Two-sided bounds on the four lowest S levels of charges −1, −2/3, +4 with masses 2, 1, ∞

Particles 1, 2 and 3 have charges −1, −2/3, +4 and masses 2, 1, ∞, and move in continuous space. With ħ = 1,
H = p₁²/4 + p₂²/2 − 4/r₁ − 8/(3r₂) + 2/(3r₁₂),
where r₁ and r₂ are measured from particle 3.
The S sector has L = 0 and even parity. Its continuum starts at E∞ = −16, the 1s energy of the pair (1, 3). Enclose its lowest levels E₁ ≤ E₂ ≤ E₃ ≤ E₄, relative to the binding energies Bₖ = E∞ − Eₖ.

Bounds and the final ranges are rounded outwards (lower ends down, upper ends up). Gaps, shortfalls and percentages in the text come from the printed numbers, unless stated otherwise.

Dropping the repulsion. Removing the positive term 2/(3r₁₂) lowers every level and leaves the hydrogenic energies −16/n₁² − 32/(9n₂²), of which those with both particles above 1s lie in the continuum. So E₁ ≥ −19.5556 (1s1s), E₂ ≥ −16.8889 (1s2s), E₃ ≥ −16.3951 (1s3s), E₄ ≥ −16.2223 (1s4s) and E₅ ≥ −16.1423 (1s5s). Particle 1's orbital is named first. The radial functions begin 1s ∝ exp(−8r₁), 1s ∝ exp(−(8/3)r₂), 2s ∝ (1 − (4/3)r₂) exp(−(4/3)r₂), 3s ∝ (1 − (16/9)r₂ + 0.527r₂²) exp(−(8/9)r₂) and 4s ∝ (1 − 2r₂ + (8/9)r₂² − (8/81)r₂³) exp(−(2/3)r₂).

Bazley's projection. Part of the repulsion can be put back: summed over the lowest j of these states, Cauchy–Schwarz gives 1/r₁₂ ≥ Σ |m⟩(D⁻¹)ₘₙ⟨n| with Dₘₙ = ⟨m|r₁₂|n⟩. For 1s1s, 1s2s, 1s3s and 1s4s,
D ≈ [0.601, −0.202, −0.0875, −0.0529; −0.202, 2.26, −0.691, −0.293; −0.0875, −0.691, 5.07, −1.42; −0.0529, −0.293, −1.42, 9.00],
(2/3)D⁻¹ ≈ [1.16, 0.118, 0.0408, 0.0171; 0.118, 0.324, 0.0516, 0.0194; 0.0408, 0.0516, 0.146, 0.0250; 0.0171, 0.0194, 0.0250, 0.0787],
whose diagonal keeps 73%, 77%, 76% and 73% of their mean repulsions 1.58, 0.421, 0.191 and 0.108. Adding such a matrix, unrounded, to the j energies and diagonalizing gives the bounds below, for some of the j tried. States left out keep their energies, and are named in brackets where they set a bound.
j | up to | E₁ ≥ | E₂ ≥ | E₃ ≥ | E₄ ≥ | E₅ ≥
1 | 1s1s | −18.4456 | −16.8889 (1s2s) | −16.3951 (1s3s) | −16.2223 (1s4s) | −16.1423 (1s5s)
2 | 1s2s | −18.4169 | −16.5791 | −16.3951 (1s3s) | −16.2223 (1s4s) | −16.1423 (1s5s)
4 | 1s4s | −18.4067 | −16.5673 | −16.2466 | −16.1423 (1s5s) | −16.1351
5 | 1s5s | −18.4052 | −16.5661 | −16.2456 | −16.1361 | −16.0988 (1s6s)
6 | 1s6s | −18.4044 | −16.5654 | −16.2451 | −16.1357 | −16.0858
16 | 1s16s | −18.4026 | −16.5640 | −16.2441 | −16.1351 | −16.0854

Temple and Lehmann. Take the bound on E₅ as ρ = −16.0854. No level lies between E₄ and ρ, so (H − E₄)(H + 16.0854) ≥ 0. Any ψ with ⟨H⟩ < −16.0854 and variance σ² then gives E₄ ≥ ⟨H⟩ − σ²/(−16.0854 − ⟨H⟩). Temple's bound uses the fourth Rayleigh–Ritz function, and Lehmann's the function that maximizes the right-hand side, among
ψ = P(Ω) exp(−8r₁ − 0.65r₂) + P(Ω − 1) exp(−8r₁ − 1.9r₂) + P(Ω − 2) exp(−10r₁ − 5.1r₂),
where each P(n) is any polynomial of degree n in r₁, r₂, r₁₂ (absent for n < 0). For φ = exp(−8r₁ − 0.65r₂), with θᵢ the angle at particle i,
Hφ/φ ≈ −16.211 − 2.02/r₂ + 2/(3r₁₂),
[H, r₁₂]φ/φ ≈ −1.5/r₁₂ + 4 cos θ₁ + 0.65 cos θ₂,
so a factor 1 + (4/9)r₁₂ cancels φ's pole at r₁₂ = 0. The table gives the Ritz upper bound, that function's variance, the two lower bounds, and the gap from Lehmann to Ritz.
Ω | terms | Ritz | σ² | Temple | Lehmann | gap/B₄ | seconds
1 | 5 | −0.23 | 101 | – | – | – | 0.02
2 | 15 | −16.01 | 0.987 | – | – | – | 0.04
3 | 34 | −16.1217 | 0.0495 | −17.5 | −16.170 | 0.38 | 0.08
4 | 65 | −16.1264 | 0.00358 | −16.214 | −16.1284 | 0.016 | 0.2
5 | 111 | −16.12667 | 1.62e-4 | −16.1306 | −16.12683 | 0.0013 | 0.7
6 | 175 | −16.126677 | 4.77e-6 | −16.12680 | −16.126707 | 2.4e-4 | 2
7 | 260 | −16.1266779 | 8.57e-7 | −16.126699 | −16.1266867 | 6.9e-5 | 5
Up to Ω = 2 the Ritz value exceeds −16.0854, so no lower bound is given. At Ω = 3, by the unrounded values, Lehmann gives up about 0.0017 in ⟨H⟩ to cut σ² from 0.0495 to 0.00171. Interval arithmetic certifies −16.1266867 ≤ E₄ ≤ −16.1266779, and the upper bound gives the scale B₄ ≈ 0.1267.

A certificate of 11 terms:
ψ = (1 − 0.625r₂ + 0.139r₂² − 0.0102r₂³) exp(−8r₁ − 0.65r₂) + (−0.968 − 0.631r₂ − 0.17r₂² − 0.00885r₁r₂ + 0.00857r₁r₁₂) exp(−8r₁ − 1.9r₂) + (−0.0194r₂ + 0.0169r₁₂) exp(−10r₁ − 5.1r₂)
has ⟨H⟩ ≈ −16.1287 and σ² ≈ 0.00282. Subtracting 0.00282/0.0433 gives E₄ ≥ −16.194, which is 0.53 B₄ short of the upper bound. Refitting without each term in turn, with unrounded coefficients, multiplies the shortfall by 1.6, 1.6, 1.7, 1.7, 1.6, 1.6, 1.4, 1.1, 1.1, 1.2, 1.2. With so few terms the bound is still weaker than Bazley's −16.1351.

Where the slack in E₄ is. By quadrature, each range of the larger distance holds these shares of the Ritz function's probability and variance:
max(r₁, r₂) | probability at Ω = 5 | σ² at Ω = 3 | σ² at Ω = 5
below 0.06 | < 0.1% | 17.4% | 36.6%
0.06 to 0.9 | 0.6% | 66.8% | 46.5%
0.9 to 10 | 23.4% | 13.7% | 12.3%
10 to 30 | 76.0% | 2.1% | 4.6%
above 30 | < 0.1% | < 0.1% | < 0.1%

Level 3. The lower bound on E₄, rounded down, now serves as ρ = −16.1267, with
ψ = P(Ω) exp(−8r₁ − 0.51r₂) + P(Ω − 1) exp(−8r₁ − 1.5r₂) + P(Ω − 2) exp(−10r₁ − 5.4r₂). Its first term has Hφ/φ ≈ −16.130 − 2.16/r₂ + 2/(3r₁₂).
Ω | terms | Ritz | σ² | Temple | Lehmann | gap/B₃ | seconds
1 | 5 | −16.219 | 0.0590 | −16.86 | −16.47 | 1.1 | 0.02
2 | 15 | −16.225 | 0.0227 | −16.46 | −16.248 | 0.10 | 0.04
3 | 34 | −16.22619 | 0.00284 | −16.255 | −16.22636 | 7.5e-4 | 0.1
4 | 65 | −16.226219 | 2.70e-4 | −16.2290 | −16.226273 | 2.4e-4 | 0.3
5 | 111 | −16.226221 | 2.87e-5 | −16.22651 | −16.226261 | 1.8e-4 | 0.8
6 | 175 | −16.226221 | 6.11e-6 | −16.226283 | −16.226242 | 9.3e-5 | 2
7 | 260 | −16.2262214 | 2.11e-6 | −16.226243 | −16.2262302 | 3.9e-5 | 5
At Ω = 2, by the unrounded values, Lehmann gives up about 0.030 in ⟨H⟩ to cut σ² from 0.0227 to 0.00354. So −16.2262302 ≤ E₃ ≤ −16.2262214, and the upper bound gives the scale B₃ ≈ 0.2262.

A certificate of 10 terms:
ψ = (1 − 0.5358r₂ + 0.1154r₂² − 0.009312r₂³ − 0.00000237r₂²r₁₂) exp(−8r₁ − 0.51r₂) + (−1.002 − 0.4481r₂ − 0.09093r₂²) exp(−8r₁ − 1.5r₂) + (0.001727 + 0.003917r₁) exp(−10r₁ − 5.4r₂)
has ⟨H⟩ ≈ −16.156532 and σ² ≈ 0.0020844. Subtracting 0.0020844/0.029832 gives E₃ ≥ −16.22641, which is 8.3e-4 B₃ short of the upper bound. Refitted without each term in turn, the shortfall grows by factors of 9.9, 16, 32, 79, 1.0, 9.8, 6.9, 3.3, 1.2, 1.1.

What mattered for E₃. With the space at Ω = 5 restricted in one way at a time, the unrounded bounds lie this far from the unrounded Ritz value at Ω = 7, in units of B₃:
restriction | terms | Ritz above | Lehmann below
full space | 111 | 3.8e-7 | 1.7e-4
without exp(−8r₁ − 1.5r₂) | 76 | 6.9e-5 | 4.3e-4
without exp(−10r₁ − 5.4r₂) | 91 | 2.3e-5 | 2.3e-4
no r₁₂ in P | 46 | 8.6e-4 | 3.6e-4
even powers of r₁₂ in P | 69 | 2.0e-4 | 2.4e-4
P linear in r₁₂ | 77 | 1.7e-5 | 2.3e-4
P quadratic in r₁₂ | 96 | 1.3e-6 | 2.2e-4
exact cusps for each exponential | 68 | 3.9e-6 | 2.2e-4

Level 2. The lower bound on E₃, rounded down, now serves as ρ = −16.227, with
ψ = P(Ω) exp(−8r₁ − 1.7r₂) + P(Ω − 1) exp(−9.2r₁ − 9.2r₂). Its first term has Hφ/φ ≈ −17.445 − 0.967/r₂ + 2/(3r₁₂).
Ω | terms | Ritz | σ² | Temple | Lehmann | gap/B₂ | seconds
1 | 5 | −16.14 | 7.50 | – | – | – | 0.02
2 | 14 | −16.47 | 1.14 | −21.2 | −16.75 | 0.55 | 0.03
3 | 30 | −16.508 | 0.233 | −17.34 | −16.526 | 0.035 | 0.08
4 | 55 | −16.5130 | 0.0319 | −16.63 | −16.5147 | 0.0033 | 0.2
5 | 91 | −16.51362 | 0.00401 | −16.528 | −16.51378 | 3.1e-4 | 0.6
6 | 140 | −16.513671 | 3.64e-4 | −16.5150 | −16.513693 | 4.3e-5 | 2
7 | 204 | −16.5136753 | 3.37e-5 | −16.51380 | −16.5136811 | 1.1e-5 | 3
8 | 285 | −16.5136756 | 3.60e-6 | −16.513689 | −16.5136781 | 4.9e-6 | 7
Up to Ω = 1 the Ritz value exceeds −16.227, so no lower bound is given. At Ω = 2, by the unrounded values, Lehmann gives up about 0.016 in ⟨H⟩ to cut σ² from 1.14 to 0.0669. So −16.5136781 ≤ E₂ ≤ −16.5136756, and the upper bound gives the scale B₂ ≈ 0.5137.

A certificate of 9 terms:
ψ = (1 − 0.79r₂ + 0.24r₁₂ − 0.12r₁r₂ + 0.12r₁r₁₂ − 0.17r₁₂² − 0.43r₂³ + 0.032r₁₂³) exp(−8r₁ − 1.7r₂) + (0.22r₁₂) exp(−9.2r₁ − 9.2r₂)
has ⟨H⟩ ≈ −16.4971 and σ² ≈ 0.0159. Subtracting 0.0159/0.2701 gives E₂ ≥ −16.556, which is 0.082 B₂ short of the upper bound. Refitted without each term in turn, the shortfall grows by factors of 16, 8.2, 3.1, 1.1, 1.1, 2.2, 40, 1.4, 1.7.

Uncertified moments of three trial functions for E₂, where a cusp is the mean logarithmic slope of ψ at contact:
function | Ritz, Ω = 2 | Lehmann, Ω = 2 | Ritz, Ω = 8
⟨r₁⟩ | 0.1880 | 0.1879 | 0.1877
⟨r₂⟩ | 2.369 | 2.226 | 2.921
⟨r₁₂⟩ | 2.379 | 2.238 | 2.929
⟨1/r₁₂⟩ | 0.6038 | 0.6712 | 0.4927
cusp in r₁ (Kato's value: −8) | −7.988 | −7.997 | −8.000
cusp in r₂ (Kato's value: −8/3) | −0.02870 | −2.668 | −2.661
cusp in r₁₂ (Kato's value: 4/9) | 0.391 | 0.339 | 0.443

Level 1. The lower bound on E₂, rounded down, now serves as ρ = −16.52, with
ψ = P(Ω) exp(−8r₁ − 3.4r₂) + P(Ω − 1) exp(−14r₁ − 14r₂). Its first term has Hφ/φ ≈ −21.78 + 0.733/r₂ + 2/(3r₁₂).
Ω | terms | Ritz | σ² | Temple | Lehmann | gap/B₁ | seconds
0 | 1 | −17.36 | 12.9 | −33 | −33 | 7.4 | 0.01
1 | 5 | −18.04 | 3.15 | −20.2 | −18.39 | 0.17 | 0.02
2 | 14 | −18.110 | 0.4453 | −18.40 | −18.130 | 0.0095 | 0.03
3 | 30 | −18.1155 | 0.0511 | −18.148 | −18.1177 | 0.0010 | 0.07
4 | 55 | −18.11598 | 0.00433 | −18.1187 | −18.11624 | 1.2e-4 | 0.2
6 | 140 | −18.1160052 | 2.55e-5 | −18.116022 | −18.1160090 | 1.8e-6 | 2
8 | 285 | −18.11600531 | 7.91e-7 | −18.11600581 | −18.11600558 | 1.3e-7 | 7
At Ω = 2, by the unrounded values, Lehmann gives up about 0.0080 in ⟨H⟩ to cut σ² from 0.4453 to 0.0432. So −18.11600558 ≤ E₁ ≤ −18.11600531, and the upper bound gives the scale B₁ ≈ 2.116.

A certificate of 8 terms:
ψ = (1 + 0.84r₂ + 0.38r₁₂ + 0.91r₂² − 0.28r₁r₂ + 0.29r₁r₁₂ − 0.19r₁₂² + 0.59r₂³) exp(−8r₁ − 3.4r₂)
has ⟨H⟩ ≈ −18.1134 and σ² ≈ 0.0316. Subtracting 0.0316/1.5934 gives E₁ ≥ −18.134, which is 0.0085 B₁ short of the upper bound. Refitted without each term in turn, the shortfall grows by factors of 220, 26, 11, 3.2, 1.4, 1.5, 2.7, 1.7.

Lehmann's bound on E₁ at Ω = 4, with other proved values of ρ, each rounded down, and its shortfall from the upper bound −18.11600531:
level that ρ bounds, and how | ρ | E₁ ≥ | shortfall/B₁
E₂, no repulsion | −16.89 | −18.11635 | 1.6e-4
E₂, Bazley, j = 16 | −16.57 | −18.11626 | 1.2e-4
E₂, as above | −16.52 | −18.11624 | 1.1e-4

Bazley's slack. At j = 16, with an eigenvector of about 0.998 1s1s − 0.066 1s2s − 0.020 1s3s − 0.0094 1s4s + …, the bound E₁ ≥ −18.4026 falls short of the best upper bound by 0.14 B₁. By the unrounded bounds, adding the single state 2s2s recovers 0.013% of the shortfall, 2p2p 0.40%, 2s3s 0.0014%, 2p3p 0.046%, 3s2s 0.0018% and 3p2p 0.059%. These gains needn't add, and these states together recover 0.66%.

What follows. Far out, particle 2 feels −2/r, so B = 2/ν² defines an effective quantum number ν. The last 3 columns show how far each lower bound falls short of the best upper one, divided by that level's scale.
k | Bₖ | ν | no repulsion | Bazley | Lehmann
1 | 2.11600531 to 2.11600558 | 0.972 to 0.973 | 0.68 | 0.14 | 1.3e-7
2 | 0.5136756 to 0.5136781 | 1.973 to 1.974 | 0.73 | 0.098 | 4.9e-6
3 | 0.2262214 to 0.2262302 | 2.973 to 2.974 | 0.75 | 0.079 | 3.9e-5
4 | 0.1266779 to 0.1266867 | 3.973 to 3.974 | 0.75 | 0.066 | 6.9e-5